Weighted clusters for the spin-1 bilinear-biquadratic model on a bond-depleted dice lattice, J = (1, 0.2, 0.5), b = 0.8

Spins 1 sit on an infinite dice lattice with 1/6 of its bonds removed. Its 2D cell has three sites (A, B, C), and B(1,−1) is B shifted by (1,−1) cells. Each cell's five bonds form three symmetry classes:
class 1, J₁ = 1: A–B, A–B(1,−1) (making chains)
class 2, J₂ = 0.2: A–B(0,−1) (making dimers)
class 3, J₃ = 0.5: A–C, A–C(1,−1) (making chains)
H = Σ J [Sᵢ·Sⱼ + b (Sᵢ·Sⱼ)²] counts each bond once, with b = 0.8 and ħ = 1. Bound the ground-state energy per site, e.

Bounds are rounded outwards (lower ones down, upper ones up). Gaps and percentages come from the printed numbers.

Let c₁, c₂, c₃ be the means of ⟨S·S⟩ over each class and q₁, q₂, q₃ those of ⟨(S·S)²⟩ over each class. Then e = (2/3)c₁ + (1/15)c₂ + (1/3)c₃ + (8/15)q₁ + (4/75)q₂ + (4/15)q₃. One bond has S·S = −2, −1, 1 at total spin 0, 1, 2, with levels 1.2, −0.2, 1.8 in class 1; 0.24, −0.04, 0.36 in class 2; 0.6, −0.1, 0.9 in class 3. Term by term, e ≥ −(2/3) × 0.2 − (1/3) × 0.04 − (2/3) × 0.1 > −0.2134.

Any state bounds e from above. These repeat a unit along the given cell vectors, perhaps with commuting or disjoint gates on top, so that interval arithmetic can evaluate them on the infinite lattice.
optimized unit | repeated by | e ≤
three unentangled spins | (1,0) (0,1) | 0.64 + 10⁻⁶
one 9-site cluster | (1,1) (1,−2) | 0.3865
one 9-site cluster joined by two 3-site gates | (1,0) (1,−3) | 0.3592

For Anderson's cluster bound, spread one cell's total couplings, 2 for c₁, 0.2 for c₂, 1 for c₃, 1.6 for q₁, 0.16 for q₂ and 0.8 for q₃, over the matching terms in a cluster, to make an operator W. Averaged over its symmetry copies, ⟨W⟩ = 3e in the ground state, so e ≥ λ/3 for its lowest eigenvalue λ. The weights can be tuned, and other terms added with weights that cancel over equivalent places, since neither changes that average. These are five of 37 clusters tried with tuned weights, each the best trade-off of bound and simplicity in its size range, except IV, picked as a weaker contrast:
I, A with one of its five neighbours and three further sites: A, B(0,−1), A(−1,0), A(0,−1), C(0,−1)
II, a class-1 bond with four of its six neighbours: A, B, C, A(−1,1), B(0,−1), B(1,−1)
III, A with its five neighbours and two further sites: A, B(0,−1), C, C(1,−1), B, B(1,−1), A(1,−1), A(−1,1)
IV, a hexagon with two of its eleven neighbours: A, B, A(0,1), B(1,0), A(1,0), B(1,−1), C(0,1), C(2,−1)
V, A with its five neighbours and four further sites: A, B(0,−1), C, C(1,−1), B, B(1,−1), A(1,−1), A(−1,1), A(−1,0), A(0,−1)

The table has certified lower bounds on e, with the number of free weights in brackets. The gap is from a row's best bound to the best trial state's energy, relative to 0.7786, that state's depth below the infinite-temperature energy 256/225.
cluster | sites | bonds by class | equal weights | tuned weights | added pair terms | added four-site terms | gap | seconds
I | 5 | 2+1+2 | 0.2319 | none free | none free | none free | 16% | <0.1
II | 6 | 3+1+2 | 0.2182 | 0.2607 (6) | 0.2680 (8) | 0.2680 (10) | 12% | 0.2
III | 8 | 4+1+4 | 0.2778 | 0.3062 (4) | none free | 0.3063 (5) | 6.8% | 0.8
IV | 8 | 4+2+2 | −0.0050 | 0.0734 (2) | none free | none free | 37% | 0.5
V | 10 | 6+1+4 | 0.2245 | 0.3069 (6) | 0.3080 (10) | not run | 6.6% | 29
On V, tuned weights close 61% of the gap from 0.2245 and added pair terms 0.82%. The 6 sites of II beat the 8 of IV by 0.1946.

Number the sites of III from 1 to 8. Each row's terms share its weight evenly.
for | terms | equal weight | mean in a ground state of that W | tuned weight
c₁ | 1–5, 1–6 | 1 | −0.697 | 1.49
c₁ | 5–8, 6–7 | 1 | −0.847 | 0.51
c₂ | 1–2 | 0.2 | −0.832 | 0.2
c₃ | 1–3, 1–4 | 0.5 | −0.054 | 0.85
c₃ | 3–8, 4–7 | 0.5 | −0.885 | 0.15
q₁ | 1–5, 1–6 | 0.8 | 1.191 | 1.22
q₁ | 5–8, 6–7 | 0.8 | 1.144 | 0.38
q₂ | 1–2 | 0.16 | 1.125 | 0.16
q₃ | 1–3, 1–4 | 0.4 | 1.321 | 0.73
q₃ | 3–8, 4–7 | 0.4 | 1.093 | 0.07
Equal weights let c₃ be −0.885 on 3–8 but −0.054 on the equivalent 1–3. Tuning gives these two terms the weights 0.075 and 0.43, and both means become −0.564 in a mixture of the tuned W's lowest states. For total Sᶻ = 1, 2, 3, 4, 5, W's lowest levels are 0.9187, 0.9187, 0.9187, 0.9823, 1.3814, and no other sector goes below the least of them. With these rounded weights, interval Cholesky factorization proves W ≥ 0.9187, so e ≥ 0.3062.

The best lower bound is the table's entry for V with added pair terms, whose certificate isn't printed. So 0.3080 ≤ e ≤ 0.3592, which is 0.2808 to 0.3320 below the unentangled state's 0.64. Diagonalizing 12 sites with periods (2,0) (1,−2) gives an uncertified 0.3320.
uncertified mean | optimum of cluster V | best trial state | difference × coefficient in e
c₁ | −0.7846 | −0.7364 | 0.0321
c₂ | −0.3341 | −0.0587 | 0.0184
c₃ | −0.5656 | −0.5749 | −0.0031
q₁ | 1.1905 | 1.2021 | 0.0062
q₂ | 1.4004 | 1.3583 | −0.0022
q₃ | 1.2463 | 1.2451 | −0.0003
The last column adds up to 0.0511, which differs from cluster V's gap of 0.0512 owing to rounding.

Retuning cluster III, without added terms, at other values of b gives these bounds, beside some of its uncertified means:
b | e ≥ | q₁ | q₂ | q₃
0.2 | −0.8404 | 2.31 | 1.90 | 2.10
0.4 | −0.3775 | 2.17 | 1.87 | 2.03
0.6 | 0.0237 | 1.48 | 1.63 | 1.51
1 | 0.5589 | 1.10 | 1.27 | 1.17
1.2 | 0.7910 | 1.04 | 1.16 | 1.12
1.6 | 1.2425 | 1.02 | 1.11 | 1.09
Used as a trial state at another b, the original ground state has energy e + ((2/3)q₁ + (1/15)q₂ + (1/3)q₃)(b − 0.8), which can't be below that row's bound. Since e ≤ 0.3592, b = 1.6 gives (2/3)q₁ + (1/15)q₂ + (1/3)q₃ ≥ (1.2425 − 0.3592)/0.8 ≥ 1.104 and b = 0.6 gives (2/3)q₁ + (1/15)q₂ + (1/3)q₃ ≤ (0.0237 − 0.3592)/(−0.2) ≤ 1.678.